Weighted Anderson clusters for a spin-(3/2, 1) Heisenberg strip with two sites and two triangles per cell

Each cell n ∈ ℤ has spins aₙ and bₙ of lengths 3/2 and 1 (ħ = 1), and

H = Σₙ [aₙ·bₙ + bₙ·aₙ₊₂ + aₙ·aₙ₊₁ + 2 aₙ·aₙ₊₂].

Bound the ground-state energy per cell, e, by sharing each coupling among its copies in a finite cluster, equally and then optimally.

Gaps come from the printed, rounded bounds.

If the translates of K add up to H, then e is at least K's lowest level. All bounds are verified and rounded outwards. On the consecutive sites a₁, b₁, a₂, b₂, a₃ (written a₁…a₃), equal shares give

K = (1/2) (a₁·b₁ + a₂·b₂ + a₁·a₂ + a₂·a₃) + b₁·a₃ + 2 a₁·a₃.

The lowest sectors of K begin at −9.375 for total spin ½ (15 multiplets), −9.170 for 3/2 (24), −8.386 for 5/2 (24) and −7.099 for 7/2 (18). So e ≥ −9.375.

The lowest multiplet has ⟨a₁·b₁⟩ = 1.18 and ⟨a₂·b₂⟩ = −2.49; ⟨a₁·a₂⟩ = −1.80 and ⟨a₂·a₃⟩ = 0.94. To first order, moving part of a positive coupling to a copy with a higher mean raises the level. Optimizing and rounding gives

K = a₁·b₁ + b₁·a₃ + 0.5 a₁·a₂ + 0.5 a₂·a₃ + 2 a₁·a₃.

The lowest sectors of K begin at −8.027 for total spin ½, −8.027 for 3/2, −8.027 for 5/2 and −7.5 for 7/2. So e ≥ −8.027. These shares leave b₂ out altogether.

Matrix-product states of bond dimension χ give e ≤ −5.364 (χ = 2), −5.843 (χ = 4), −6.004 (χ = 8), −6.081 (χ = 16), −6.185 (χ = 32) and −6.234 (χ = 48). For 5 of the 7 clusters tried, picked by their results, the table has the lower bound with equal shares, that level's total spin, and the bound with optimized shares. A gap is the distance to −6.234 as a fraction of |e| ≈ 6.234.

cluster | spins | states | equal shares | total spin | gap | optimized | gap | time
a₁…a₃ | 5 | 576 | −9.375 | ½ | 50% | −8.027 | 29% | 0.04 s
a₁…b₃ | 6 | 1728 | −9.449 | 3/2 | 52% | −8.007 | 28% | 0.09 s
b₁…b₄ | 7 | 5184 | −9.687 | 5/2 | 55% | −8.007 | 28% | 1 s
a₁…a₄ | 7 | 6912 | −8.607 | 1 | 38% | −7.800 | 25% | 0.7 s
a₁…b₄ | 8 | 20736 | −8.987 | 0 | 44% | −7.789 | 25% | 2 s

So −7.789 ≤ e ≤ −6.234. The lower bound comes from the row a₁…b₄, whose shares are listed below. Optimized, a₁…a₃ already beats the −8.607 of seven spins with equal shares.

On a₁…b₄, the rounded shares below, listed from left to right, prove e ≥ −7.789. At the optimum, some state of the lowest level gives all copies of a term one mean. The means are uncertified.

term | copies' means at equal shares | new shares | common mean at the optimum | trial state
aₙ·bₙ | 1.37, 1.33, −1.48, −1.44 | 0.55, 0.35, 0.06, 0.04 | −0.691 | −0.604
bₙ·aₙ₊₂ | −1.78, −1.66 | 0.62, 0.38 | −0.776 | −0.546
aₙ·aₙ₊₁ | −2.36, 1.84, −1.81 | 0.25, 0.48, 0.27 | −0.546 | −0.640
aₙ·aₙ₊₂ | −3.18, −3.26 | 1.18, 0.82 | −2.887 | −2.222

With coupling J on aₙ·aₙ₊₂, the cluster a₁…a₃ has these rounded best shares. The upper bounds use χ ≤ 16.

J | equal-share bound | shares of aₙ·bₙ | aₙ·aₙ₊₁ | e ≥ | e ≤
0.5 | −5.698 | 0.7, 0.3 | 0.5, 0.5 | −5.653 | −5.164
1 | −6.439 | 1, 0 | 0.5, 0.5 | −5.69301 | −4.589
3 | −12.832 | 1, 0 | 0.5, 0.5 | −11.25 | −8.666
4 | −16.469 | 1, 0 | 0.5, 0.5 | −15 | −11.393